A moment bootstrap for the ionic Hubbard model on the Tasaki square lattice at n = 1

Spin-½ electrons move on an infinite two-dimensional lattice with sites A, B and C in each cell. Each cell's bonds, with the far end's cell offset in brackets, are of two types:
  α (base): A–A(1,0), A–A(0,1), with t = 1
  β (teeth): A–B, A–C, B–A(1,0), C–A(0,1), with t = 1.4
Coordination numbers are 8 for A, and 2 for B and C.

  H = −Σ_bonds t T_ij + Σ_sites [U d_i + ε n_i],

with T_ij = Σ_σ (c†_iσ c_jσ + h.c.), n_i = n_i↑ + n_i↓ and d_i = n_i↑ n_i↓. Here U = 2; ε = 0.5 on A; ε = −0.5 on B and C. There is n = 1 electron per site, and e is the ground-state energy per site. Which families of operators raise the lower bound on e most?

Bounds on e are rounded outwards (lower ones down, upper ones up). Gaps and percentages come from the rounded bounds.

For any operators O_a, the matrix ⟨O_a† O_b⟩ is positive semidefinite. The expectation values (moments) of a ground state averaged over the symmetries of H obey this. So the least energy of all symmetric moments that do, and that have the given density, is a lower bound, which a sum of squares certifies. Sites are named by position, so B10 is site B of cell (1,0). The equations of motion
  [c↑(A11), H] = −[c↑(A01) + c↑(A10) + c↑(A12) + c↑(A21)] − 1.4 [c↑(B01) + c↑(C10) + c↑(B11) + c↑(C11)] + 0.5 c↑(A11) + 2 n↓(A11) c↑(A11),
  [c↑(B00), H] = −1.4 [c↑(A00) + c↑(A10)] − 0.5 c↑(B00) + 2 n↓(B00) c↑(B00)
suggest which O to try.

Positive density matrices on single bonds, kept throughout, give e ≥ −4.7580. At that optimum the amplitudes g = ⟨c†_i↑ c_j↑⟩ around site A have Σg² = 8 × 0.4976² ≈ 1.981, above Pauli's limit ⟨n↑⟩(1 − ⟨n↑⟩) = 0.500 × 0.500 ≈ 0.250. Operators are taken from windows: those of radius 0 and 1, counted in bonds, around the sites A00 B00 A01 B01 A10 A11 hold 6 and 24 sites. Taking as O every c_i and c†_i in the largest window gives −2.0514. That optimum has Σg² = 4 × 0.0966² + 4 × 0.2245² ≈ 0.239. The site is empty, spin up, spin down or doubly occupied with probabilities 0.0804, 0.45355, 0.45355 and 0.0125, for which Cauchy–Schwarz allows 0.45355(√0.0804 + √0.0125)² ≈ 0.071, so no state has these moments. Adding b_iσ = (2n_i,−σ − 1)c_iσ gives −1.8513.

Upper bounds come from trial states. Uncorrelated sites, filled at random so as to minimize just the on-site terms, have energy −1/6. A Hartree–Fock state (local spins up to 0.27, a net spin of 0.17 per site) gives e ≤ −1.7304. Separate strips holding 5/6 of the bonds, in matrix-product states of bond dimension 50, give e ≤ −1.6066. A gap is the distance from a lower bound to −1.7304, relative to the energy −1/6 + 1.7304 ≈ 1.5637 gained over the uncorrelated sites.

Each round now tries every remaining family and keeps the best. One-site operators fill the window of radius 1, and the others that of radius 0, which has 8 bonds. Here a pair i, j is a bond; a triple i, j, k is any three connected sites; l is two bonds from i; ñ_i = n_i − 1; S is the spin. Adjoints and all spin components are included. The 3-site ρ is the density matrix of the sites A00 B00 A10. A ground state also has ⟨[H, O]⟩ = 0, which is tried for number-conserving O of low degree whose equation needs no new moments. Trials above a size limit were skipped. Each entry is the rise of the rounded lower bound, in percent of the distance 0.1209 from −1.8513 to the upper bound, and 0 stands for anything under 0.05.
family | new moments at first | round 1 | round 2 | round 3 | round 4 | round 5 | round 6
{n_i, n_i², S_i, c†_i c_j} | 203 | 0 | 0 | 0 | 0 | 0 | 0
{c_i c_i, c_i c_j} | 67 | 0 | 0 | 0 | 0 | 0 | 0
ñ_i c_j | 133 | 0.9 | 1.1 | 0.4 | 1.3 | 0.9 | kept
S_i c_j | 149 | 46.7 | kept | kept | kept | kept | kept
c†_i c_j c_j | 135 | 0.9 | 0.7 | 1.0 | 1.9 | kept | kept
S_i S_j | 20 | 0 | 0 | 0 | 0 | 0 | 0
S_i b_j | 149 | 1.9 | 0.3 | 0.6 | 0.8 | 0.3 | not tried
c†_i c_j c_k | 675 | 0 | 0.7 | 1.2 | kept | kept | kept
c_i c_l | 15 | 0 | 0 | 0 | 0 | 0 | 0
ñ_i c_l | 131 | 0 | 0 | 0 | 0 | 0 | 0
S_i c_l | 142 | 0 | 0 | 0 | 0 | 0 | 0.1
S_i S_l | 17 | 0 | 0 | 0 | 0 | 0 | 0
3-site ρ | 42 | 0.2 | 1.5 | kept | kept | kept | kept
⟨[H, O]⟩ = 0 | 0 | 0.6 | 0.3 | 0.2 | 0.2 | 0.5 | 3.9
Once ñ_i c_j is in, the gain from ⟨[H, O]⟩ = 0 grows from 0.5% to 3.9%. Once S_i c_j is in, the gain from 3-site ρ grows from 0.2% to 1.5%. Most of what S_i b_j offered in round 1 is also supplied by S_i c_j.

In the ladder each row adds to those above it. The last columns are some uncertified means at one optimum. Sums and limits use their unrounded values.
added | moments | largest matrix | seconds for this solve alone | lower bound | gap | d_i on B and C | T_ij on α | T_ij on β | S_i·S_j on α | S_i·S_j on β | Σg² | its Cauchy–Schwarz limit
bonds only | 22 | 4 | <0.1 | −4.7580 | 194% | 0.225 | 1.990 | 1.990 | −0.412 | −0.412 | 1.981 | 0.248
c_i | 43 | 24 | <0.1 | −2.0514 | 21% | 0.047 | 0.386 | 0.898 | −0.453 | −0.680 | 0.239 | 0.071
b_i | 93 | 48 | <0.1 | −1.8513 | 7.7% | 0.136 | 0.380 | 0.884 | −0.153 | −0.308 | 0.232 | 0.239
S_i c_j | 242 | 64 | 0.2 | −1.7949 | 4.1% | 0.166 | 0.393 | 0.874 | −0.010 | −0.131 | 0.230 | 0.239
3-site ρ | 275 | 64 | 0.3 | −1.7931 | 4.0% | 0.165 | 0.389 | 0.874 | −0.002 | −0.127 | 0.229 | 0.239
c†_i c_j c_k | 1003 | 124 | 4 | −1.7917 | 3.9% | 0.166 | 0.388 | 0.874 | −0.014 | −0.126 | 0.229 | 0.239
c†_i c_j c_j | 1160 | 140 | 5 | −1.7894 | 3.8% | 0.166 | 0.390 | 0.874 | −0.010 | −0.124 | 0.229 | 0.240
ñ_i c_j | 1328 | 156 | 9 | −1.7883 | 3.7% | 0.167 | 0.390 | 0.873 | −0.009 | −0.127 | 0.228 | 0.240
⟨[H, O]⟩ = 0 | 1328 | 156 | 8 | −1.7836 | 3.4% | 0.174 | 0.374 | 0.880 | −0.009 | −0.119 | 0.228 | 0.240
all the others at once | 2272 | 196 | 32 | −1.7831 | 3.4% | 0.175 | 0.375 | 0.879 | −0.010 | −0.118 | 0.228 | 0.240
A spin with eight neighbours has Σ_j S_i·S_j ≥ −2.5. In the row 'b_i', site A holds a spin with probability 0.549, which allows −1.373, yet the sum is −1.845. The later rows respect this to 0.01 at that site.

From the bound −1.7836 after round 6, leaving out c_i costs 0.7100; b_i costs 0.0768; S_i c_j costs 0.0296; ñ_i c_j costs 0.0052; ⟨[H, O]⟩ = 0 costs 0.0047; c†_i c_j c_j costs 0.0037; c†_i c_j c_k costs 0.0018; 3-site ρ costs 0.0003.

The gap 0.0527 of the best bound splits among the terms of H by the difference of their uncertified means:
term | coefficient per site | mean in the bound | in the best trial state | part of the gap
d_i on A | 2/3 | 0.1454 | 0.1655 | 0.0134
n_i on A | 1/6 | 0.8343 | 0.8184 | −0.0027
d_i on B and C | 4/3 | 0.1750 | 0.2234 | 0.0645
n_i on B and C | −1/3 | 1.0829 | 1.0908 | −0.0026
T_ij on α bonds | −2/3 | 0.3751 | 0.3596 | 0.0103
T_ij on β bonds | −28/15 | 0.8793 | 0.8955 | −0.0302

Result: −1.7831 ≤ e ≤ −1.7304, a gap of 3.4%.